Building the Kantorovich potential of three electrons on 8 sites of a face-centred cubic lattice

A finite lattice model has three electrons, at most one per site. With coordinates in units of 1/√2, the sites are A (1,0,0), B (1,0,2), C (0,1,2), D (2,1,2), E (1,2,2), F (3,2,2), G (2,3,2), H (2,0,3). The softened Coulomb pair energy 240/(r + 2) is rounded to w = 80, 70, 64, 60, 57, 54, 52 at squared distances r² = 1, 2, 3, 4, 5, 6, 7. The mean occupations are ρ = A 0.25, B 0.95, C 0.4, D 0.4, E 0.25, F 0.2, G 0.2, H 0.35. A plan is a mixture of configurations (lists of occupied sites) with these means, and V is the least mean repulsion of any plan. No quantum state with these occupations has less.

The pair energies are
   B  C  D  E  F  G  H
A 70 64 64 60 54 52 57
B    80 80 70 60 57 80
C       70 80 57 60 64
D          80 80 70 80
E             70 80 64
F                80 64
G                   57

Given any potential u on the sites, call a configuration's repulsion minus its sum of u its net energy. If c is the lowest of the 56 net energies, averaging gives V ≥ c + Σ u_i ρ_i. Start from the potential of ρ less the one unit of charge nearest the site (its own first), rounded: u = A 121, B 146, C 138, D 150, E 138, F 119, G 115, H 136. The lowest is AEH, with c = 181 − 121 − 138 − 136 = −214, so V ≥ −214 + 413.05 = 199.05.

If every lowest configuration has at most k electrons in a set S, but ρ(S) > k, raising u on S by δ gains δ(ρ(S) − k), until a fuller configuration ties. Each step scans many sets for an S with a large gain. It lists the configurations that are lowest, then one that ties with them soonest and its present net energy. A site written twice counts double, and is raised by 2δ.
1. S = B has ρ = 0.95 but gets none from AEH. BCF has 1 there, at 197 − 146 − 138 − 119 = −206, so δ = 8. Now u = (121, 154, 138, 150, 138, 119, 115, 136), c = −214, V ≥ 206.65.
2. S = ABCDGH has ρ = 2.55 but gets 2 from AEH, BCF, BEH. BCD has 3 there, at 230 − 154 − 138 − 150 = −212, so δ = 2. Now u = (123, 156, 140, 152, 138, 119, 117, 138), c = −218, V ≥ 207.75.
3. S = AB has ρ = 1.2 but gets 1 from AEH, BCD, BCF, BDG, BEH. ABD has 2 there, at 214 − 123 − 156 − 152 = −217, so δ = 1. Now u = (124, 157, 140, 152, 138, 119, 117, 138), c = −219, V ≥ 207.95.
4. S = ABCDFGHH has ρ = 3.1 but gets at most 3 from ABD, ABE, ABG, AEH, BCD, BCF, BDG, BEH. BGH has 4 there, at 194 − 157 − 117 − 138 = −218, so δ = 1. Now u = (125, 158, 141, 153, 138, 120, 118, 140), c = −222, V ≥ 208.05.

The lowest configurations can now be mixed into ρ, and such a plan attains the bound:
probability | configuration | repulsion | sum of u
0.2 | BCD | 80 + 80 + 70 = 230 | 452
0.2 | BCF | 80 + 60 + 57 = 197 | 419
0.2 | BEH | 70 + 80 + 64 = 214 | 436
0.15 | ABD | 70 + 64 + 80 = 214 | 436
0.1 | BGH | 57 + 80 + 57 = 194 | 416
0.05 | ABG | 70 + 52 + 57 = 179 | 401
0.05 | AEH | 60 + 57 + 64 = 181 | 403
0.05 | BDG | 80 + 57 + 70 = 207 | 429
Hence V = 0.2·230 + 0.2·197 + 0.2·214 + 0.15·214 + 0.1·194 + 0.05·179 + 0.05·181 + 0.05·207 = 208.05, which is 55.16 below the mean field, Σ_{i<j} w_ij ρ_i ρ_j ≈ 263.21. Relative to that 55.16, the gap was 16% initially, 2.5% after step 1, 0.54% after step 2 and 0.18% after step 3.

Since c doesn't depend on ρ, the same u is a tangent bound for every other density:
charge moved | tangent bound | exact | an optimal plan
0.05 from D to B | 208.05 + 0.05·5 = 208.3 | 208.3 | 0.25 BEH + 0.2 BCD + 0.2 BCF + 0.15 ABD + 0.1 ABG + 0.1 BGH
0.1 from G to E | 208.05 + 0.1·20 = 210.05 | 210.05 | 0.3 BEH + 0.2 BCD + 0.2 BCF + 0.15 ABD + 0.05 ABG + 0.05 AEH + 0.05 BDG
0.2 from A to G | 208.05 − 0.2·7 = 206.65 | 206.75 | 0.25 BDG + 0.2 BCF + 0.2 BEH + 0.15 BCD + 0.1 BGH + 0.05 AEH + 0.05 BCG
0.25 from E to C | 208.05 + 0.25·3 = 208.8 | 209.75 | 0.4 BCD + 0.2 BCF + 0.15 ABH + 0.15 BGH + 0.05 ABG + 0.05 ACH